A Delsarte–Yudin test of a Reed–Solomon code of length 6 and dimension 2 over GF(11) as a ground state of 1/(r² + 2) on S⁵⁹

N = 121 classical particles lie on the unit sphere in ℝ⁶⁰, and r is the chord between two. The energy E sums 1/(r² + 2) over all 7260 pairs, and E₀ is its minimum. The candidate is the values of all polynomials of degree below 2 over GF(11) at 6 fixed points, with each symbol replaced by a vertex of a regular simplex in ℝ¹⁰ centred at 0 and the whole vector normalized.

Bounds are rounded outwards (lower ones down, upper ones up). Unlike other decimals, differences from a bound (also as percentages) use its printed value, and shares of the slack are rounded so that they add up.

Words that differ in w places have the inner product 1 − (11/60)w. Any 2 symbols determine a word, so inclusion–exclusion counts its partners as 60 at w = 5, 60 at w = 6.

With t = x·y = 1 − r²/2, a pair has f(t) = 1/(4 − 2t). The zonal polynomials of S⁵⁹ are P₁ = t, P₂ = (60t² − 1)/59, P₃ = (62t³ − 3t)/59, P₄ = (3968t⁴ − 372t² + 3)/3599, … Decimals are calculated from unrounded values, and then rounded.
t | partners n | f | P₂ | P₃ | P₄
−1/10 | 60 | 5/21 | −2/295 | 119/29500 | −202/2249375
1/12 | 60 | 6/23 | −7/708 | −185/50976 | 197/1166076
So E/N = ½ Σ n f = 2410/161. The candidate's structure factors S_k = 1 + Σ n P_k are S₁ = 0, S₂ = 0, S₃ = 108779/106200, S₄ = 1.0047, so it's a 2-design. Any configuration's S_k are sums of squares, and for h = Σ c_k P_k,
2E/N = 121c₀ − h(1) + Σ n (f − h) + Σ_(k≥1) c_k S_k.
A bound needs h ≤ f and c₁, c₂, … ≥ 0.

Interpolating f at its own −1/10, −1/10, 1/12, 1/12 gives Newton coefficients 5/21, 50/441, 200/3381, 800/25921, and h = 19522/77763 + 0.1264971 P₁ + (14396/233289) P₂ + (23600/803551) P₃. It proves E₀/N ≥ 14.9539, and misses the candidate by (c₃S₃)/2 ≈ 0.0150.

In an ideal 3-design, the 120 partners would have Σt = −1, Σt² = 61/60, Σt³ = −1. Gauss quadrature puts them at the roots of 3600t² + 3540t − 1, that is at −0.9836, 0.0003, with weights 1.05, 118.95. Let h touch f nearby. The divided differences of f at −49/50, −49/50, 0, 0 are
order 0: 25/149, 25/149, 1/4, 1/4
order 1: 1250/22201, 25/298, 1/8
order 2: 625/22201, 25/596
order 3: 625/44402
Newton's products expand as
t + 49/50 = 49/50 + P₁
(t + 49/50)² = 1832/1875 + (49/25) P₁ + (59/60) P₂
(t + 49/50)²t = 49/1500 + (78181/77500) P₁ + (2891/1500) P₂ + (59/62) P₃
So h = 44567/177608 + 0.1256811 P₁ + (9735/177608) P₂ + (36875/2752924) P₃. The slack f − h = (625/44402)(t + 49/50)²t²/(2 − t) is nonnegative on [−1, 1). Hence E₀/N ≥ (121c₀ − h(1))/2 = (121 × 44567/177608 − 79003/177608)/2, and
14.9587 ≤ E₀/N ≤ 14.9690.

These bounds differ by 0.0103, which is 11% of the 0.0943 saved over random positions. Of the slack, 15.3% comes from t = −1/10, 17.1% from t = 1/12 and 67.6% from S₃.

Lower degrees give 14.937 (degree 1, contacts at −0.008) and 14.958 (degree 2, contacts at −1, 0.0001).